Second-order bounds on the electric field gradient at O10 in guanine

Guanine, C₅H₅N₅O, has the SMILES Nc1nc2[nH]cnc2c(=O)[nH]1, whose order numbers its heavy atoms. It is held planar, with these (y, z) in Å: N1 (0.54, 2.85), C2 (0.20, 1.53), N3 (1.15, 0.62), C4 (0.65, −0.64), N5 (1.40, −1.80), C6 (0.50, −2.85), N7 (−0.75, −2.46), C8 (−0.68, −1.08), C9 (−1.72, −0.09), O10 (−2.94, −0.20), N11 (−1.14, 1.23), H on N1 (1.52, 3.07), H on N1 (−0.14, 3.59). The other hydrogens lie on the outer bisectors, with N–H = 1.01 Å and C–H = 1.09 Å. Ĥ is the Coulomb Hamiltonian of 8 of its 14 valence π electrons (70 electrons in all are frozen) in 8 orbitals: π₄² π₅² π₆² π₇² of Hartree–Fock (RHF) in 6-31G, and the 4 virtual π combinations closest to the STO-3G space. Its rounded integrals define a finite-basis problem, not the continuum one. Energies are in Eh, with totals counted from E(RHF) = −539.133 Eh. The Fock levels are π₄ −0.452 (44% on N1), π₅ −0.432 (44% on N11), π₆ −0.410 (41% on N5), π₇ −0.300 (24% on C8), π₈ 0.185 (28% on C4), π₉ 0.205 (26% on C9), π₁₀ 0.280 (31% on C6) and π₁₁ 0.406 (27% on C8). Percentages are uncertified weights of orbitals on atoms and, below, of vectors in excitations i → a of the RHF determinant (only the largest are listed).

ψ is the lowest of 1764 ¹A′ states (in Cs), and A is the electric field gradient at O10, Σq(3x² − r²)/r⁵ over all other charges q, about that nucleus (in a.u.). Operators are projected on these states. Enclose ⟨A⟩ in ψ with a width quadratic in the error of the trial states φ: the normalized Møller–Plesset wavefunctions through a given order. A sharp floor under the second level may be used. Bounds are rounded outwards. Widths are taken from the printed bounds; other table entries, intermediate steps and diagnostics use unrounded values.

As exceptions, shares of the width and ratios quoted in the text come from the printed numbers. The bound s on the sine of φ's angle to ψ is rounded up.

The one-electron matrix of A has the rounded eigenvalues −2.849, 0.001, 0.002 (×2), 0.003, 0.004, 0.007, 0.011, and the nuclei and frozen electrons add 3.297. Filling the unrounded ones from either end with 4 pairs gives A₋ = −2.4 ≤ A ≤ A₊ = 3.35. The second ¹A′ level (76% π₇ → π₈), rounded down, is β = 0.214. A verified Cholesky factorization of Ĥ − β plus a rank-one term proves that only ψ lies below it (this step needs the whole matrix, and is not timed below). Let E and a be the means in φ, r = (Ĥ − E)φ, σ = ‖r‖ and f = (A − a)φ. By Temple and Eckart, the sine of φ's angle to ψ is at most s = σ/√(σ² + (β − E)²).

For x ⊥ φ, subtracting [Ĥ, |x⟩⟨φ| − |φ⟩⟨x|] from A leaves ⟨A⟩ unchanged since ψ is an eigenstate (the hypervirial theorem). In φ, the mean becomes a′ = a − 2⟨r, x⟩ and the spread ρ = ‖f − Kx‖, where K is Ĥ − E projected off φ. Splitting ψ along and across φ then puts ⟨A⟩ between a′ ∓ 2sρ + s²(A∓ − a′ ∓ 2σ‖x‖), and solving Kx ≈ f removes the term linear in s.

Order 4 has E = −0.0510 and σ = 0.008073, so s = 0.008073/√(0.008073² + 0.2650²) ≈ 0.0305. It has a = 0.64828, ‖f‖ = 1.832 and ⟨r, f⟩ = 0.000695. On f, K has mean 0.45876 and root mean square 0.47336, so the best multiple is x = (0.45876/0.47336²) f = 2.05 f, with ρ = 1.832×√(1 − (0.45876/0.47336)²) ≈ 0.45. With x minimizing ρ among m vectors f, Kf, …:
m | ms | ρ | ‖x‖ | a′ | 2sρ | lower | upper
0 | – | 1.83 | 0 | 0.64828 | 0.112 | 0.53 | 0.77
1 | 5 | 0.452 | 3.75 | 0.64544 | 0.0275 | 0.615 | 0.676
2 | 14 | 0.199 | 4.13 | 0.64456 | 0.0121 | 0.629 | 0.660
4 | 24 | 0.0554 | 4.29 | 0.64427 | 0.00337 | 0.638 | 0.651
8 | 36 | 0.00752 | 4.31 | 0.64446 | 0.000458 | 0.6411 | 0.6475
16 | 55 | 0.000109 | 4.31 | 0.64446 | 6.65×10⁻⁶ | 0.6415 | 0.6471

At m = 16 the bounds are 0.64446 − 6.65×10⁻⁶ − 0.000927×(3.044 + 0.070) and 0.64446 + 6.65×10⁻⁶ + 0.000927×(2.706 + 0.070). The two terms in ρ are then 0.24% of the width, against 93% at m = 0. The last x is 24% π₅ → π₉, 20% π₇ → π₉ and 13% π₅ → π₈, and its largest contributions to a′ − a are −0.0015 (π₅ → π₉), −0.00093 (π₇ → π₉) and 0.00090 (π₆ → π₈).

Diagonalization gives 0.644445, from which these errors are counted. Each row uses the first m within 15% of its best width (before clipping to A's range), and the last column divides its width by 0.0101, the distance from RHF's 0.6545 to the uncertified true 0.6444 (A₋ or A₊ marks a bound no better than that):
φ | dimension | σ | s | error of a | of the last a′ | width at m = 0 | m used | lower | upper | relative width
RHF | 1 | 0.214 | 0.707 | 0.010 | −0.0010 | 5.8 | 4 | −2.2 | A₊ | 550
order 1 | 153 | 0.0745 | 0.277 | 0.011 | 0.00039 | 2.7 | 8 | 0.35 | 0.92 | 56
order 2 | 1195 | 0.0332 | 0.126 | 0.0094 | 9.4×10⁻⁵ | 1.1 | 8 | 0.58 | 0.70 | 12
order 3 | 1747 | 0.0161 | 0.0608 | 0.0065 | 3.9×10⁻⁵ | 0.48 | 8 | 0.631 | 0.657 | 2.6
order 4 | 1764 | 0.00807 | 0.0305 | 0.0038 | 1.6×10⁻⁵ | 0.24 | 16 | 0.6415 | 0.6471 | 0.55
order 6 | 1764 | 0.00211 | 0.00796 | 0.0011 | 1.8×10⁻⁶ | 0.059 | 16 | 0.64425 | 0.64463 | 0.038
order 8 | 1764 | 0.000554 | 0.00210 | 0.00028 | 1.5×10⁻⁷ | 0.016 | 16 | 0.644431 | 0.644458 | 0.0027

From order 1 to order 8, s falls 130-fold, the plain width 170-fold and the corrected one 21000-fold. The RHF value, 0.65452802, is first excluded by order 4, and order 8 proves that correlation in this space lowers ⟨A⟩ by 0.010070 to 0.010098 a.u. ⟨A⟩ is positive, as order 1 is the first to prove. Of the uncertified shift, −0.0101, changes of occupation (chiefly π₆ −0.028, π₇ −0.050, π₈ +0.029, π₉ +0.035 and π₁₀ +0.037) supply −0.0059. The other −0.0042 is off-diagonal, A_pq times the density matrix, with its largest terms from π₅–π₉ (2×0.769×(−0.0125) ≈ −0.019), π₇–π₈ (2×0.342×0.0212 ≈ 0.015) and π₇–π₉ (2×0.516×(−0.0105) ≈ −0.011).